The anatomy of a DQG certificate for H₂BPH₂⁺ with B–P at 2.8 Å, (7e, 8o)

The model geometry is planar C2v, with these bond lengths in Å: B–P 1.92; B–H1, B–H2 1.19; P–H3, P–H4 1.40. Angles: H1–B–P 115°, H3–P–B 125°. From there B–P is set to 2.8 Å, the pieces moving rigidly. H is the Coulomb Hamiltonian of 7 electrons in the 8 natural orbitals of a ²B₁ CASSCF/cc-pVDZ solution, with 8 inner orbitals (5 a₁, 1 b₁, 2 b₂) kept full. This finite model is defined by its integrals in double precision, and its lower bounds say nothing about the continuum.

Orbitals (C2v labels; main atomic weights):
1 (b₂): σ(B–H); B 2p 54%, H1/H2 1s 44%
2 (a₁): σ(B–H); B 2s 49%, H1/H2 1s 45%
3 (a₁): σ(B–P); P 3p 50%, P 3s 23%
4 (b₁): P 3pπ
5 (a₁): σ*(B–P); B 2p 49%, B 2s 18%
6 (b₂): σ*(B–H); H1/H2 1s 55%, B 2p 42%
7 (a₁): σ*(B–H); H1/H2 1s 46%, B 2s 27%
8 (b₁): B 2pπ

The determinant Φ with occupations |22210000⟩ and unpaired spins up lies at −367.3666 hartree. E is H's lowest doublet eigenvalue, in millihartree (mEh) from there, and −E will be called the correlation energy. Which spin and symmetry blocks of the D, Q and G conditions carry the lower bound, and which squares hold its slack?

Energy bounds are rounded outwards (lower ones down, upper ones up). The gaps and percentages that follow come from the printed numbers, except the channels' shares in Φ and Ψ, which are rounded to add up to 100%.

⟨H⟩ is linear in the one- and two-electron density matrices (the moments), so its minimum under conditions that every state obeys is a lower bound, here certified in interval arithmetic. The minimizing moments are called the optimum. With annihilators a, occupations n = a†a and their total N, ⟨B†B⟩ ≥ 0 for any linear combination B of monomials aa (D), a†a† (Q) or a†a (G). For aaa (T1) or a†aa (T2), the three-electron terms cancel in ⟨B†B + BB†⟩ ≥ 0. T2′ is ⟨B†B + CC†⟩ ≥ 0, where C is of type a†aa and B adds single annihilators to it. The moments are averaged over the doublet (Φ's and Ψ's below, too), and obey the sum rules ⟨S²⟩ = 3/4 and ⟨X(N − 7)⟩ = 0 for X = 1 or a†a. So the 7 electrons form 15/2 singlet and 27/2 triplet pairs, and the 9 holes 12 and 24. The singlet operators are P(p,q) = (a_p↑a_q↓ + a_q↑a_p↓)/√2, P(p,p) = a_p↑a_p↓ and C(p,q) = (a†_p↑a_q↑ + a†_p↓a_q↓)/√2, and the triplets are represented by R(p,q) = a_p↑a_q↑ and M(p,q) = a†_p↑a_q↓. Each condition thus splits into a singlet and a triplet channel, which are matrices with a row for each operator.

Full CI (588 ²B₁ functions) gives a state Ψ with the leading weights |22210000⟩ 0.939, |22111000⟩ 0.017, |22012000⟩ 0.017, |11210110⟩ 0.0051, |20210002⟩ 0.0045, |02210200⟩ 0.0031 and occupations 1.977, 1.975, 1.944, 0.999, 0.061, 0.017, 0.016, 0.011. Ψ proves E ≤ −55.917 and is numerically exact, so a lower bound's gap to that is its own slack. DQG gives E ≥ −69.61 in 0.3 s, a gap of 13.693 mEh, or 24% of the correlation energy.

The multipliers found write H − L = Σ w B†B, with L the bound and w ≥ 0 in mEh, up to the sum rules and the spin average. So in Φ the squares add up to −L = 69.61 mEh. These are the largest, with the leading terms of each normalized B (all such details are uncertified).
block | terms of B that annihilate Φ | its other terms | w | ⟨B†B⟩ in Φ | product
G singlet A₁ | 0.47 C(1,6) − 0.37 C(2,7) − 0.34 C(3,5) + … | −0.39 C(4,4) − 0.26 C(3,3) + 0.24 C(2,2) + 0.21 C(1,1) − 0.08 C(5,3) + … | 844 | 0.015 | 12.7
Q singlet A₁ | 0.90 P†(2,2) + 0.41 P†(1,1) + … | 0.09 P†(8,8) + 0.06 P†(7,7) + 0.06 P†(5,5) + 0.05 P†(6,6) + … | 478 | 0.019 | 9.08
G triplet A₁ | 0.81 M(3,5) − 0.36 M(2,2) − 0.32 M(3,3) + … | −0.13 M(5,3) − 0.11 M(4,4) + … | 281 | 0.022 | 6.18
G singlet A₁ | 0.66 C(1,6) − 0.35 C(2,7) − 0.22 C(2,5) + … | 0.26 C(3,3) + 0.25 C(4,4) − 0.19 C(1,1) − 0.19 C(2,2) + 0.07 C(6,1) + … | 637 | 0.0086 | 5.48
That is 48% of the sum.

In Ψ they add up to the gap, and the bound would be exact if every B annihilated Ψ. These are the largest there.
block | terms of B that annihilate Φ | its other terms | w | ⟨B†B⟩ in Ψ | product
G singlet A₁ | 0.47 C(1,6) − 0.37 C(2,7) − 0.34 C(3,5) + … | −0.39 C(4,4) − 0.26 C(3,3) + 0.24 C(2,2) + 0.21 C(1,1) − 0.08 C(5,3) + … | 844 | 0.0019 | 1.60
G triplet A₁ | 0.80 M(2,2) − 0.32 M(1,6) + 0.30 M(3,5) + … | −0.05 M(5,3) − 0.05 M(4,4) + 0.03 M(6,1) − 0.02 M(7,2) − 0.02 M(5,2) + … | 416 | 0.0030 | 1.25
Q singlet A₁ | 0.90 P†(2,2) + 0.41 P†(1,1) + … | 0.09 P†(8,8) + 0.06 P†(7,7) + 0.06 P†(5,5) + 0.05 P†(6,6) + … | 478 | 0.0021 | 1.00
G singlet B₂ | 0.47 C(1,2) − 0.42 C(6,7) + 0.39 C(2,6) + … | −0.03 C(7,1) − 0.02 C(5,1) + 0.02 C(6,2) | 385 | 0.0020 | 0.770
That is 34% of the sum.

Each channel's share of those two sums, over all its squares before rounding, and the bound without it:
channel | rows | in Φ | in Ψ | E ≥ without it | factor on the gap
D singlet | 36 | 12% | 9% | −75.43 | ×1.43
D triplet | 28 | < 1% | 5% | −72.33 | ×1.20
Q singlet | 36 | 23% | 15% | −75.73 | ×1.45
Q triplet | 28 | < 1% | < 1% | −69.61 | ×1.00
G singlet | 64 | 41% | 40% | −367 | ×22.7
G triplet | 64 | 24% | 31% | −78.7 | ×1.66

Without the G singlet, the optimum violates G, for example on orbitals 3 [σ(B–P)] and 8 [B 2pπ]. For B = a†₃↑a₈↑, B†B = (1−n₃↑)n₈↑ = n₈↑ − n₃↑n₈↑ has the rounded mean 0.000 in Ψ, but −0.035 in that optimum.

Without the G triplet, the optimum violates G, for example on orbital 2 [σ(B–H)]. For B = a†₂↑a₂↓, B†B = (1−n₂↑)n₂↓ = n₂↓ − n₂↑n₂↓ has the mean 0.005 in Ψ, but −0.015 in that optimum.

Without the Q singlet, the optimum violates Q, for example on orbitals 3 [σ(B–P)] and 4 [P 3pπ]. Take B₁ = a†₃↑a†₃↓ and B₂ = a†₄↑a†₄↓.
rounded mean of | Ψ | optimum
B₁†B₁ = (1−n₃↑)(1−n₃↓) = 1 − n₃↑ − n₃↓ + n₃↑n₃↓ | 0.018 | 0.028
B₂†B₂ = (1−n₄↑)(1−n₄↓) = 1 − n₄↑ − n₄↓ + n₄↑n₄↓ | 0.001 | 0.009
B₁†B₂ = a₃↓a₃↑a†₄↑a†₄↓ = a†₄↑a†₄↓a₃↓a₃↑ | 0.000 | −0.068
In the last column the cross term's size exceeds the Cauchy–Schwarz limit √(0.028×0.009) = 0.016. For B = B₁ + B₂, ⟨B†B⟩ = 0.028 + 0.009 − 2×0.068 = −0.099, against 0.019 in Ψ.

Without the D singlet, the optimum violates D, for example on orbitals 4 [P 3pπ] and 6 [σ*(B–H)]. Take B₁ = a₆↓a₆↑ and B₂ = a₄↓a₄↑.
rounded mean of | Ψ | optimum
B₁†B₁ = n₆↑n₆↓ | 0.004 | 0.000
B₂†B₂ = n₄↑n₄↓ | 0.000 | 0.000
B₁†B₂ = a†₆↑a†₆↓a₄↓a₄↑ | 0.000 | 0.038
In the last column B₁ has a mean square of about zero, which by Cauchy–Schwarz leaves no room for such a cross term. For B = B₁ − B₂, ⟨B†B⟩ = 0.000 + 0.000 − 2×0.038 = −0.076, against 0.004 in Ψ.

Without the D triplet, the optimum violates D, for example on orbitals 1 [σ(B–H)] and 6 [σ*(B–H)]. For B = a₆↑a₁↑, B†B = n₁↑n₆↑ has the mean 0.0024 in Ψ, but −0.0014 in that optimum.

Dropping a single symmetry block of G gives these lower bounds, and factors on the gap.
symmetry | rows | singlet | triplet
A₁ | 24 | −334 (×20.3) | −77.7 (×1.59)
A₂ | 8 | −69.62 (×1.00) | −69.61 (×1.00)
B₁ | 16 | −72.90 (×1.24) | −69.67 (×1.00)
B₂ | 16 | −73.66 (×1.30) | −70.89 (×1.09)

Adding three-index channels to DQG, one at a time:
added | rows | E ≥ | gap closed | seconds
T1 doublet | 168 | −61.37 | 60% | 0.7
T1 quartet | 56 | −68.24 | 10% | 0.4
T2′ doublet | 520 | −56.134 | 98% | 3.1
T2′ quartet | 224 | −63.28 | 46% | 0.8
all four | 968 | −56.124 | 98% | 4.2